Raising a lower bound with T1 and T2 operators, a few at a time: one Se–H σ bond and one Se–O σ bond of the molecule O=[SeH2] with its O–Se bond stretched to 2.20 Å

The molecule H₂OSe (SMILES O=[SeH2]), with its O–Se bond stretched from 1.59 to 2.20 Å. Bond lengths in Å: Se–H4 1.51. We keep 4 electrons in 4 atom-centred combinations of RHF/def2-SVP orbitals, and freeze the other 40. They are 1 = sp(Se→H4), 2 = s(H4), 3 = p(O→Se), 4 = sp(Se→O).

Let a_p and b_p remove an up and a down electron from orbital p, and E_pq = a_p†a_q + b_p†b_q. Then H = Σ h_pq E_pq + ½ Σ (pq|rs) (E_pq E_rs − δ_qr E_ps) is defined by these rounded integrals, with h_pq = h_qp and (pq|rs) = (qp|rs) = (rs|pq). Any others are set to zero. That can drop small repulsion integrals. With that and the rounding, this H is only a model of the active space. Energies are in millihartree.
h11 = −1613, h22 = −1515, h33 = −1064, h44 = −1628, h12 = −313, h13 = 1, h14 = −127, h23 = −3, h24 = −42, h34 = −177
(11|11) = 513, (11|22) = 389, (11|33) = 233, (11|44) = 420, (22|22) = 769, (22|33) = 183, (22|44) = 292, (33|33) = 825, (33|44) = 316, (44|44) = 508
(12|12) = 16, (14|14) = 42, (24|24) = 3, (34|34) = 8
(11|12) = 23, (11|14) = 23, (11|34) = 4, (22|12) = 31, (22|13) = 2, (22|14) = 28, (22|24) = −11, (22|34) = 2, (33|12) = −6, (33|14) = 5, (33|23) = −2, (33|24) = 5, (33|34) = −18, (44|13) = −2, (44|14) = 23, (44|24) = 3, (44|34) = 19
(12|14) = 8, (14|24) = −2, (14|34) = 2

E₀ is the lowest energy of this finite-basis H for 4 electrons with total spin 0. ⟨H⟩ is linear in the moments γ_pq = ⟨E_pq⟩ and Γ(pq|rs) = ⟨E_pq E_rs⟩ − δ_qr γ_ps, the spin-free one- and two-electron reduced density matrices (RDMs). As H is real, we can take the state to be real, with γ_pq = γ_qp and Γ(pq|rs) = Γ(rs|pq) = Γ(qp|sr). Minimizing ⟨H⟩ over all values of the moments that meet a chosen set of necessary conditions is a semidefinite program, and gives a lower bound (the variational 2-RDM method, or bootstrap).

Our operators are the excitations E_pq, the triplet excitations M_pq = √6 b_p†a_q, the singlet pairs S_pq = b_q a_p + b_p a_q, the triplet pairs T_pq = √6 a_q a_p, the hole pairs S† and T†, and c_p = √2 a_p and c†. The square roots only clear fractions. Averaging a state over all directions of its spin leaves γ and Γ unchanged, so we always do so, for trial states too. Then γ and Γ determine the averages of our operators' products, through ⟨a_p†a_q⟩ = γ_pq/2, ⟨a_p†b_r†b_s a_q⟩ = [2Γ(pq|rs) + Γ(ps|rq)]/6 and ⟨a_p†a_r†a_s a_q⟩ = [Γ(pq|rs) − Γ(ps|rq)]/6, and the same with a and b exchanged.

The N-representability conditions that we impose are:
- Sum rules, two for the number of electrons and one for the total spin: Σ γ_pp = 4, Σ_r Γ(pq|rr) = 3γ_pq and Σ_r Γ(pr|rq) = 0.
- The square O†O has ⟨O†O⟩ ≥ 0 for every real combination O of the operators in a chosen basis, so that their moment matrix ⟨A†B⟩ is positive semidefinite. It has a block for each type of operator, and the constant 1 counts as type E. Complete blocks give the P (S, T), Q (S†, T†) and G (E, M) conditions.

For a cubic operator O, the three-body terms cancel in the anticommutator {O†, O} = O†O + OO†, which we take as its square. So ⟨{O†, O}⟩ ≥ 0 is one more condition on the same moments (Erdahl). Cubic operators in the basis get blocks of their own, with entries ⟨{A†, B}⟩. The blocks Ec and Ma hold the products E_pq c_r (spin 1/2) and M_pq a_r (spin 3/2), and if complete they give the T2 condition. Sc and Ta hold S_pq c_r (spin 1/2) and T_pq a_r (spin 3/2), and give T1. Not all are independent, as S_pq c_r + S_qr c_p + S_rp c_q = 0. As in the T2′ condition, block Ec can also take linear operators L′ and L″, through ⟨(O + L′)†(O + L′) + (O + L″)(O + L″)†⟩ ≥ 0.

This H is small enough to diagonalize, so we do that first. To make a trial state, we take the main kets of the exact lowest state, and optimize and round their amplitudes. This trial state, which we don't normalize, gives an upper bound. In its kets, pq creates the singlet pair a_p†b_q† + a_q†b_p†, and pp creates a_p†b_p†.
ψ = 500|12 44⟩ + 417|11 44⟩ + 384|22 44⟩ + 349|12 34⟩ + 303|11 34⟩ + 250|22 34⟩ + 118|12 33⟩ + 109|11 33⟩ + 84|22 33⟩ − 58|23 44⟩ − 51|13 44⟩ − 18|14 22⟩ − 16|11 22⟩ + 16|14 23⟩ + 16|24 33⟩ + 14|14 33⟩ − 9|13 22⟩
Its energy is U ≈ −4754.864, and its correlation energy, counted from the determinant of its most occupied natural orbitals, is 29. The orbitals hold 1.05, 0.94, 0.53 and 1.47 electrons, each rounded separately. By the gap we mean U minus the lower bound, and by a gain or loss a rise or fall of the lower bound. We also use E₀ to judge our progress and decide when to stop.

We start with every linear and quadratic operator in the basis. The bound is then −4755.514.

At each step we look for single operators or small groups that would rule out the current minimizer, and shortlist them, mainly by cheap estimates that use ψ. We try each candidate by solving again, and keep the one that raises the bound most per operator. Those that we show or work through are picked afterwards: the winner, and a sample that favours large gains and violations. Choices are made before rounding, and ties or very near ties are broken arbitrarily. Gains, losses and computed bounds follow from the rounded gaps, so a very small gain or loss shows as zero. Moments, matrix entries, weights and other diagnostics are each rounded from unrounded values, so they can disagree in the last digits, or show as zero when small. Numbers are computed in floating point unless they are called proved. Proved bounds are rounded outwards, and the windows between them come from the printed numbers, as do percentages. By the minimizer we mean the optimal moments, taken near their analytic centre if they aren't unique.

The dual solution is a certificate: it writes ⟨H⟩ as the bound plus nonnegative terms, such as weighted squares. A term's slack is its value in ψ, so the slacks add up to the gap and show where the bound, or ψ, falls short. In a tight certificate, an operator's square can therefore have a large weight only if the operator nearly annihilates ψ. A certificate's split into squares isn't unique, so squares that we quote in different places can come from different splits. If a square averages to −v at the minimizer, forcing it up to zero should raise the bound by about kv²/2, where k is its stiffness. A new operator often gains more than that, since it allows other squares too. One extra solve gives the stiffness of every square: 1/k = gᵀ(∇²Φ)⁻¹g, where g is the gradient of that average with respect to the independent moments, and Φ = −μ Σ log det is the interior-point solver's barrier, summed over the blocks and scalar inequalities, at the central path's point with μ = gap/200.

Step 1. The gap is 0.650. We try 16 candidates, and show 7.
Slack in each block or other part of the certificate, leaving out any that rounds to zero: E 0.27, M 0.15, S 0.07, S† 0.10, T 0.03, T† 0.03.
The off-diagonal moments that lower the minimizer's energy most, relative to ψ, are Γ(14|41) = −0.794 (−0.785 in ψ; coefficient 42 in ⟨H⟩, counting every term with this moment), Γ(14|14) = −0.015 (−0.007 in ψ; coefficient 42 in ⟨H⟩), Γ(14|22) = −0.001 (0.003 in ψ; coefficient 56 in ⟨H⟩) and γ24 = 0.0611 (0.0584 in ψ; coefficient −84 in ⟨H⟩).
add | lowest eigenvector of the enlarged matrix | eigenvalue −v | eigenvector's square in ψ | k | kv²/2 | gain
M11a2, M13a4, M31a3, M41a3, M42a4 | 0.7 M11a2 + 0.4 M13a4 + 0.4 M42a4 − 0.4 M41a3 + … | −0.0044 | 0.0051 | 12000 | 0.12 | 0.099
M13a4, M43a4 | 0.9 M43a4 − 0.5 M13a4 | −0.00044 | 0.0030 | 35000 | 0.003 | 0.004
M21a3, M22a4, M31a2, M33a4, M43a4 | 0.7 M43a4 + 0.7 M31a2 + 0.3 M33a4 − 0.1 M22a4 + … | −0.0043 | 0.0018 | 30000 | 0.28 | 0.263
S11c3, S11c4, S14c2, S24c1 | 0.9 S14c2 − 0.4 S24c1 + 0.2 S11c3 + 0.1 S11c4 | −0.0028 | 0.0046 | 9800 | 0.038 | 0.035
S11c3, S11c4, S14c2, S24c1, S44c3 | 0.8 S14c2 − 0.4 S24c1 − 0.3 S44c3 + 0.2 S11c3 + … | −0.0059 | 0.0034 | 12000 | 0.21 | 0.189
S14c2, S24c1, S34c1 | 0.7 S14c2 − 0.7 S24c1 + 0.04 S34c1 | −0.0018 | 0.0027 | 28000 | 0.045 | 0.039
S22c4, S23c1, S24c1, S33c4 | 0.9 S33c4 − 0.4 S23c1 − 0.3 S22c4 − 0.2 S24c1 | −0.0043 | 0.0044 | 14000 | 0.13 | 0.117
We keep M21a3, M22a4, M31a2, M33a4 and M43a4.

Step 2. The gap is 0.387. We try 24 candidates, and show 8.
add | eigenvector | −v | in ψ | k | kv²/2 | gain
M11a4, M22a3, M31a4 | 0.6 M33a4 + 0.5 M31a2 − 0.4 M22a4 − 0.2 M11a4 + … | −0.0031 | 0.00063 | 22000 | 0.11 | 0.115
M12a4, M31a3, M32a4 | 0.7 M31a2 + 0.6 M33a4 + 0.2 M43a4 − 0.2 M22a4 + … | −0.0021 | 0.00076 | 36000 | 0.079 | 0.141
M13a4 | 0.8 M31a2 + 0.5 M13a4 + 0.2 M43a4 + 0.2 M33a4 + … | −0.00023 | 0.0010 | 85000 | 0.002 | 0.005
M21a2 | 0.7 M31a2 + 0.5 M43a4 − 0.4 M21a2 + 0.2 M33a4 + … | −0.0014 | 0.00052 | 59000 | 0.058 | 0.105
M21a4 | 0.7 M31a2 + 0.6 M43a4 + 0.3 M33a4 + 0.05 M21a4 + … | −0.00051 | 0.0010 | 190000 | 0.025 | 0.036
M22a3, M31a4 | 0.8 M33a4 + 0.5 M31a2 + 0.2 M21a3 − 0.2 M22a4 + … | −0.0027 | 0.00062 | 27000 | 0.10 | 0.115
M22a3, M32a3 | 0.9 M31a2 + 0.4 M33a4 + 0.2 M21a3 − 0.2 M22a4 + … | −0.0020 | 0.00075 | 40000 | 0.080 | 0.125
M31a4 | 0.7 M31a2 + 0.5 M43a4 + 0.5 M33a4 + 0.03 M31a4 + … | −0.00015 | 0.0011 | 220000 | 0.002 | 0.007
We keep M21a2, which takes two electrons from sp(Se→H4) and s(H4) and puts one into s(H4).

Step 3. The gap is 0.282. We try 22 candidates, and show 7.
Slack by part: E 0.117, M 0.029, S 0.025, S† 0.011, T 0.028, T† 0.028, Ma 0.044.
The minimizer has Γ(24|42) = −0.676 (−0.680 in ψ; coefficient 3 in ⟨H⟩) and Γ(11|33) = 0.5714 (0.5690 in ψ). For A = M23a4, B = M31a2, C = M33a4 and D = M22a4,
⟨{A†, A}⟩ = 3γ22 − 2Γ(22|33) − 2Γ(22|44) − Γ(23|32) − Γ(24|42) + Γ(33|44) − Γ(34|43) = 0.01168
⟨{A†, B}⟩ = 0, ⟨{B†, B}⟩ = 3γ33 + Γ(11|22) − 2Γ(11|33) − Γ(12|21) − Γ(13|31) − 2Γ(22|33) − Γ(23|32) = 0.0040
⟨{A†, C}⟩ = 3γ23 − 3Γ(23|33) − 2Γ(23|44) − Γ(24|43) = −0.0012, ⟨{B†, C}⟩ = Γ(13|24) − Γ(14|23) = −0.0038, ⟨{C†, C}⟩ = 3γ33 − 3Γ(33|33) − Γ(33|44) − 2Γ(34|43) = 0.023
⟨{A†, D}⟩ = −3Γ(22|23) + Γ(23|44) − Γ(24|43) = −0.1352, ⟨{B†, D}⟩ = Γ(13|24) + 2Γ(14|23) = 0.0286, ⟨{C†, D}⟩ = −Γ(22|33) − 2Γ(23|32) = 0.034, ⟨{D†, D}⟩ = 3γ22 − 3Γ(22|22) − Γ(22|44) − 2Γ(24|42) = 1.766
So O = A − 0.7B − 0.2C + 0.1D has ⟨{O†, O}⟩ = −0.00077, against 0.0016 in ψ.
Adding M23a4 would give the enlarged matrix the lowest eigenvalue −0.0012, whose eigenvector's square has stiffness 45000, which suggests a gain of 0.032. It gains 0.038.
Other candidates:
add | eigenvector | −v | in ψ | k | kv²/2 | gain
M11a2, M12a3, M32a3 | 0.5 M11a2 − 0.5 M21a3 − 0.4 M31a2 − 0.4 M33a4 + … | −0.0022 | 0.00029 | 15000 | 0.036 | 0.043
M11a2, M42a4 | 0.7 M11a2 − 0.5 M31a2 − 0.4 M33a4 − 0.3 M21a2 + … | −0.00093 | 0.00078 | 21000 | 0.009 | 0.014
M12a3, M42a4 | 0.5 M21a3 + 0.5 M31a2 + 0.4 M12a3 − 0.4 M43a4 + … | −0.0013 | 0.00029 | 17000 | 0.014 | 0.017
M13a4 | 0.7 M43a4 − 0.4 M21a2 + 0.4 M31a2 − 0.4 M13a4 + … | −0.00013 | 0.00013 | 59000 | <0.001 | 0.001
M23a4, M41a4, M42a3 | 0.7 M23a4 − 0.6 M33a4 − 0.2 M31a2 + 0.2 M21a2 + … | −0.0024 | 0.00021 | 24000 | 0.069 | 0.088
M42a4 | 0.8 M31a2 + 0.5 M43a4 + 0.3 M33a4 − 0.015 M42a4 + … | −0.000087 | 0.00031 | 660000 | 0.002 | 0.006
We keep M23a4, which takes two electrons from p(O→Se) and sp(Se→O) and puts one into s(H4). To see why M23a4 and M22a4 go together, note that M23a4|13 44⟩ = M22a4|12 44⟩. These kets have amplitudes −51 and 500 in ψ, so they cancel in M23a4 + 0.1 M22a4. Its square averages to 0.0033 in ψ, against 0.013 for M23a4 alone. The new certificate has M23a4 in the square of M23a4 − 0.69 M31a2 − 0.2 M33a4 − 0.14 M43a4 + 0.1 M22a4 + …, with weight 47, and its cross terms with M23a4 supply −40 of the coefficient −84 of γ24 in ⟨H⟩.

Step 4. The gap is 0.244. We try 23 candidates, and show 8.
Terms with most slack, taking at most one from each block: the square of E22 + 0.4 E12 − 0.35 E21 − 1.24 + … with weight 273 has 0.041; the square of M43a4 + 0.81 M31a2 − 0.77 M21a2 + 0.62 M23a4 + … with weight 27 has 0.031.
The minimizer has γ14 = 0.0361 (0.0343 in ψ; coefficient −254 in ⟨H⟩) and Γ(11|33) = 0.573 (0.569 in ψ). For A = M13a4, B = M43a4, C = M21a2 and D = M21a3,
⟨{A†, A}⟩ = 3γ11 − 2Γ(11|33) − 2Γ(11|44) − Γ(13|31) − Γ(14|41) + Γ(33|44) − Γ(34|43) = 0.014136
⟨{A†, B}⟩ = 3γ14 − Γ(13|34) − 2Γ(14|33) − 3Γ(14|44) = 0.004959, ⟨{B†, B}⟩ = 3γ44 − Γ(33|44) − 2Γ(34|43) − 3Γ(44|44) = 0.00498
⟨{A†, C}⟩ = 0, ⟨{B†, C}⟩ = 0, ⟨{C†, C}⟩ = 3γ22 − Γ(11|22) − 2Γ(12|21) − 3Γ(22|22) = 0.01550
⟨{A†, D}⟩ = 3Γ(12|14) = 0.07537, ⟨{B†, D}⟩ = Γ(12|44) + 2Γ(14|42) = 0.00450, ⟨{C†, D}⟩ = Γ(11|23) − Γ(12|31) − 3Γ(22|23) = 0.09620, ⟨{D†, D}⟩ = 3γ22 − 2Γ(11|22) + Γ(11|33) − Γ(12|21) − Γ(13|31) − 2Γ(22|33) − Γ(23|32) = 1.1405
So O = A − 0.9B + 0.8C − 0.13D has ⟨{O†, O}⟩ = −0.00011, against 0.0012 in ψ.
Adding M13a4 would give eigenvalue −0.00042 and stiffness 88000, so we expect 0.008. It gains 0.016.
Other candidates:
add | eigenvector | −v | in ψ | k | kv²/2 | gain
M11a3, M31a3, M41a3 | 0.9 M33a4 − 0.3 M43a4 + 0.2 M31a2 + 0.2 M21a3 + … | −0.0019 | 0.00016 | 26000 | 0.047 | 0.123
M12a4 | 0.7 M31a2 − 0.5 M21a2 + 0.4 M43a4 + 0.05 M12a4 + … | −0.00031 | 0.000068 | 180000 | 0.009 | 0.018
M31a3, M32a3 | 0.7 M33a4 − 0.6 M23a4 + 0.3 M31a2 − 0.2 M43a4 + … | −0.0013 | 0.00019 | 44000 | 0.037 | 0.065
M31a3, M41a3 | 0.8 M33a4 − 0.5 M23a4 − 0.2 M21a2 + 0.2 M31a2 + … | −0.0015 | 0.00015 | 39000 | 0.044 | 0.067
M31a3, M42a4 | 0.7 M33a4 − 0.6 M23a4 + 0.3 M31a2 − 0.2 M43a4 + … | −0.0013 | 0.00020 | 42000 | 0.035 | 0.066
M32a4 | 0.7 M23a4 − 0.6 M33a4 − 0.3 M31a2 − 0.07 M32a4 + … | −0.00074 | 0.00042 | 74000 | 0.020 | 0.037
M42a4 | 0.8 M31a2 − 0.5 M23a4 + 0.3 M33a4 − 0.023 M42a4 + … | −0.00027 | 0.00017 | 380000 | 0.014 | 0.023
We keep M11a3, M31a3 and M41a3.

Step 5. The gap is 0.121. We try 18 candidates, and show 7.
add | eigenvector | −v | in ψ | k | kv²/2 | gain
M11a2 | 0.6 M31a2 + 0.6 M11a2 − 0.4 M33a4 − 0.3 M21a2 + … | −0.00027 | 0.000057 | 21000 | 0.001 | 0.002
M12a4, M21a4, M42a4 | 0.7 M31a2 − 0.5 M21a4 − 0.4 M12a4 − 0.3 M21a2 + … | −0.0011 | 0.00010 | 15000 | 0.009 | 0.054
M13a4, M31a4, M42a3 | 0.7 M13a4 + 0.3 M23a4 + 0.3 M43a4 − 0.3 M31a3 + … | −0.0010 | 0.00011 | 27000 | 0.014 | 0.049
M21a4 | 0.6 M31a2 − 0.5 M21a2 + 0.5 M23a4 − 0.1 M21a4 + … | −0.00059 | 0.000072 | 220000 | 0.038 | 0.045
M32a3 | 0.7 M23a4 + 0.4 M33a4 − 0.3 M31a2 − 0.1 M32a3 + … | −0.00045 | 0.00011 | 110000 | 0.011 | 0.019
M41a2 | 0.7 M23a4 + 0.6 M41a2 + 0.3 M43a4 − 0.3 M21a2 + … | −0.00055 | 0.000069 | 160000 | 0.024 | 0.036
M42a3 | 0.9 M23a4 + 0.4 M43a4 + 0.2 M33a4 − 0.1 M42a3 + … | −0.00063 | 0.000041 | 130000 | 0.026 | 0.033
We keep M21a4, which takes two electrons from sp(Se→H4) and sp(Se→O) and puts one into s(H4). The new certificate has M21a4 in the square of M23a4 + 0.93 M31a2 − 0.73 M21a2 − 0.15 M21a4 + …, with weight 51.

Step 6. The gap is 0.076. We try 16 candidates.
Terms with most slack: the square of E22 + 0.99 E33 + 0.65 E43 − 1.76 + … with weight 121 has 0.028; the square of S12 + 0.92 S34 − 0.85 S11 − 0.68 S44 + … with weight 7.9 has 0.009.
As a check, we then solve for each operator not yet in block Ma, with these gains: M11a2 → 0.008; M11a4 → 0.000; M12a3 → 0.001; M12a4 → 0.000; M13a4 → 0.005; M22a3 → 0.000; M31a4 → 0.007; M32a3 → 0.005; M32a4 → 0.002; M41a2 → 0.014; M41a4 → 0.000; M42a3 → 0.010; M42a4 → 0.005.
The best of these is also the best of our candidates. We keep M41a2, which takes two electrons from sp(Se→H4) and s(H4) and puts one into sp(Se→O). The new certificate has M41a2 in the square of M23a4 − 0.62 M33a4 + 0.38 M41a2 − 0.07 M21a2 + …, with weight 94, and its cross terms with M41a2 supply −15 of the coefficient −84 of γ24 in ⟨H⟩.

Step 7. The gap is 0.062. We try 13 candidates, and show 7.
Slack by part: E 0.041, M 0.004, S 0.007, S† 0.003, T 0.001, T† 0.001, Ma 0.005.
add | eigenvector | −v | in ψ | k | kv²/2 | gain
M12a3 | 0.6 M23a4 − 0.5 M12a3 − 0.4 M21a3 + 0.3 M31a2 + … | −0.00081 | 0.00022 | 9100 | 0.003 | 0.003
M12a4 | 0.5 M12a4 + 0.5 M21a4 − 0.4 M43a4 − 0.4 M41a2 + … | −0.00081 | 0.00016 | 8200 | 0.003 | 0.004
M12a4, M32a3, M32a4, M42a3 | 0.5 M41a2 + 0.4 M32a4 − 0.4 M12a4 − 0.3 M32a3 + … | −0.0016 | 0.00001 | 5000 | 0.006 | 0.019
M13a4 | 0.6 M13a4 − 0.5 M33a4 − 0.3 M23a4 − 0.2 M21a3 + … | −0.00041 | 0.000027 | 19000 | 0.002 | 0.002
M31a4 | 0.8 M33a4 + 0.4 M31a4 − 0.3 M31a3 + 0.3 M41a2 + … | −0.00067 | 0.00011 | 12000 | 0.003 | 0.003
M32a4 | 0.9 M21a2 − 0.3 M43a4 + 0.2 M23a4 + 0.1 M32a4 + … | −0.00016 | 0.000052 | 95000 | 0.001 | 0.002
M42a3 | 0.6 M41a2 − 0.5 M33a4 − 0.4 M23a4 + 0.2 M42a3 + … | −0.00036 | 0.000029 | 50000 | 0.003 | 0.003
We keep M12a4, M32a3, M32a4 and M42a3. Note that (M32a3)†|12 34⟩ = (M42a3)†|12 44⟩. These kets have amplitudes 349 and 500 in ψ, so they cancel in the adjoint of M32a3 − 0.7 M42a3. Its square averages to 1.0 in ψ, against 1.5 for M32a3 alone. The new certificate has M42a3 in the square of M32a3 − 0.99 M12a4 − 0.94 M42a3 − 0.88 M21a4 + …, with weight 16, and its cross terms with M42a3 supply −91 of the coefficient −354 of γ34 in ⟨H⟩.

With 16 operators added, the bound is −4754.907 and the gap is 0.043. We stop here, because little is left to gain in this way.

To judge what completing one block would gain, we can add up kv²/2 over the negative eigenvectors that it would have at the last minimizer:
block | lowest eigenvalue | Σ kv²/2 | gain
Ec | −0.00095 | 0.079 | 0.034
Ma | −0.00069 | 0.033 | 0.022
Sc | −0.00080 | 0.033 | 0.022
Ta | 0 | 0 | 0.000
Completing every cubic block would leave a gap of 0.009.

To see which of the first 6 choices still matter, we take each out of the final basis in turn:
operators | gain when added | loss if removed now
M21a3, M22a4, M31a2, M33a4, M43a4 | 0.263 | 0.204
M21a2 | 0.105 | 0.011
M23a4 | 0.038 | 0.038
M11a3, M31a3, M41a3 | 0.123 | 0.066
M21a4 | 0.045 | 0.011
M41a2 | 0.014 | 0.004

The sum-of-squares certificate for the conditions that we chose, rounded to rational numbers and verified in exact arithmetic, proves E₀ ≥ −4754.907. These are some of its main squares:
weight | operator | slack
75 | S12† + 0.63 S11† + 0.6 S22† + 0.29 S14† + … | 0.001
106 | M23a4 − 0.29 M43a4 − 0.16 M33a4 − 0.16 M21a2 + … | 0.001
64 | M43a4 − 0.36 M21a2 + 0.27 M41a2 − 0.24 M12a4 + … | 0.003
41 | M21a2 − 0.49 M31a2 − 0.42 M41a2 − 0.3 M42a3 + … | 0.002
29 | M12a4 + 0.96 M21a4 − 0.5 M32a3 + 0.41 M42a3 + … | 0.002
6.6 | M32a4 − 0.97 M32a3 + 0.92 M42a3 + 0.83 M41a2 + … | 0.001
The operator S12† + 1.1 S11† puts an electron into the bonding combination of s(H4) and sp(Se→H4), φ2 + 1.1φ1 (where φ_p is orbital p), which already holds 1.97 electrons. So its square averages to only 0.049 in ψ, against 1.2 for S12† alone.
Note that M12a4|22 44⟩ = −M21a4|11 44⟩. These kets have amplitudes 384 and 417 in ψ, so they cancel in M12a4 + 0.92 M21a4. Its square averages to 0.046 in ψ, against 1.1 for M12a4 alone.

With the trial state, we have proved −4754.907 ≤ E₀ ≤ −4754.864, a window of 0.043, or 0.15% of ψ's correlation energy. Our earlier diagonalization gave E₀ ≈ −4754.873, so the lower bound is off by 0.034 and the upper by 0.009.